Bazley's bounds for two particles on a sphere, with dipolar repulsion

Two spin-½ fermions on the surface of a sphere in ℝ³ have H = −½(∇₁² + ∇₂²) + V, with V = 5/r³ along the chord r, for unit radius. E is the lowest level of symmetry ³P°, whose states are functions of r times z₁ − z₂.

Bounds are rounded outwards (lower ones down, upper ones up); a tiny safety margin can shift even round values. Gaps come from the printed numbers.

Write the state as f(r) times the free state with orbital momenta 0 and 1. On f, H = 1 + K + V, and means ⟨…⟩ have the weight r³ on [0, 2]. Here Krᵏ = ¼k(k + 4) rᵏ − k(k + 2) rᵏ⁻², so Kr² = −8 + 3r² and Kr⁴ = −24r² + 8r⁴. ⟨Krᵏ⟩ = 0 and ⟨r⟩ = 8/5 give ⟨r⁻³⟩ = 1/2, ⟨r⁻¹⟩ = 2/3, ⟨r²⟩ = 8/3, ⟨r³⟩ = 32/7, ⟨r⁴⟩ = 8, ⟨r⁵⟩ = 128/9, ⟨r⁶⟩ = 128/5, ⟨r⁷⟩ = 512/11, ⟨r⁸⟩ = 256/3, ⟨r⁹⟩ = 2048/13 and ⟨r¹¹⟩ = 8192/15.

K has eigenfunctions f₀ = 1, f₁ = 1 − (3/8)r² and f₂ = 1 − r² + (5/24)r⁴, at 0, 3 and 8, and ⟨f₁²⟩ = ⟨1 − (3/4)r² + (9/64)r⁴⟩ = 1 − 2 + 9/8 = 1/8 and ⟨f₂²⟩ = ⟨1 − 2r² + (17/12)r⁴ − (5/12)r⁶ + (25/576)r⁸⟩ = 1 − 16/3 + 34/3 − 32/3 + 100/27 = 1/27. If P projects on the first n, Schwarz's inequality gives Bazley's V ≥ P(PV⁻¹P)⁻¹P. K plus this smaller operator is an n × n matrix with all other levels untouched, so its levels are lower bounds. V⁻¹ = r³/5 needs
⟨f₀|r³|f₀⟩ = ⟨r³⟩ = 32/7
⟨f₀|r³|f₁⟩ = ⟨r³ − (3/8)r⁵⟩ = 32/7 − 16/3 = −16/21
⟨f₁|r³|f₁⟩ = ⟨r³ − (3/4)r⁵ + (9/64)r⁷⟩ = 32/7 − 32/3 + 72/11 = 104/231
⟨f₀|r³|f₂⟩ = ⟨r³ − r⁵ + (5/24)r⁷⟩ = 32/7 − 128/9 + 320/33 = 32/693
⟨f₁|r³|f₂⟩ = ⟨r³ − (11/8)r⁵ + (7/12)r⁷ − (5/64)r⁹⟩ = 32/7 − 176/9 + 896/33 − 160/13 = −1264/9009
⟨f₂|r³|f₂⟩ = ⟨r³ − 2r⁵ + (17/12)r⁷ − (5/12)r⁹ + (25/576)r¹¹⟩ = 32/7 − 256/9 + 2176/33 − 2560/39 + 640/27 = 3488/27027.
Normalized, V⁻¹ ≈ [[0.9143, −0.4310, 0.04799], [−0.4310, 0.7203, −0.4124], [0.04799, −0.4124, 0.6969]], which is inverted before rounding.
n = 1 gives the level 5/(32/7) ≈ 1.094 < 3, so E − 1 ≥ 1.093.
For n = 2, inverting and adding K gives [[1.5234, 0.9115], [0.9115, 4.9336]], with lowest eigenvalue 3.2285 − √(1.7051² + 0.9115²) ≈ 1.295 < 8, so E − 1 ≥ 1.295.
For n = 3, inverting and adding K gives [[1.7523, 1.4812, 0.7559], [1.4812, 6.3516, 1.8814], [0.7559, 1.8814, 10.4962]], with lowest eigenvalue 1.312 < 15, so E − 1 ≥ 1.312.

From above, ⟨1/r³ − (3/8)/r⟩ = 1/2 − 1/4 = 1/4 and ⟨1/r³ − (3/4)/r + (9/64)r⟩ = 1/2 − 1/2 + 9/40 = 9/40 give the Ritz matrix [[2.5000, 3.5355], [3.5355, 12.0000]], with lowest eigenvalue 7.25 − √(4.75² + 3.5355²) ≈ 1.329. Here are the bounds on E − 1, with gaps relative to V's shift of this level, about 1.31.
n | lower | upper | gap
1 | 1.093 | 2.501 | 107%
2 | 1.295 | 1.329 | 2.6%
4 | 1.31405 | 1.31445 | 0.031%
8 | 1.314290 | 1.314352 | 0.0047%
16 | 1.31430846 | 1.31430938 | 7.0×10⁻⁵%
32 | 1.3143090642 | 1.3143090654 | 9.2×10⁻⁸%
Altogether 2.3143090642 ≤ E ≤ 2.3143090654.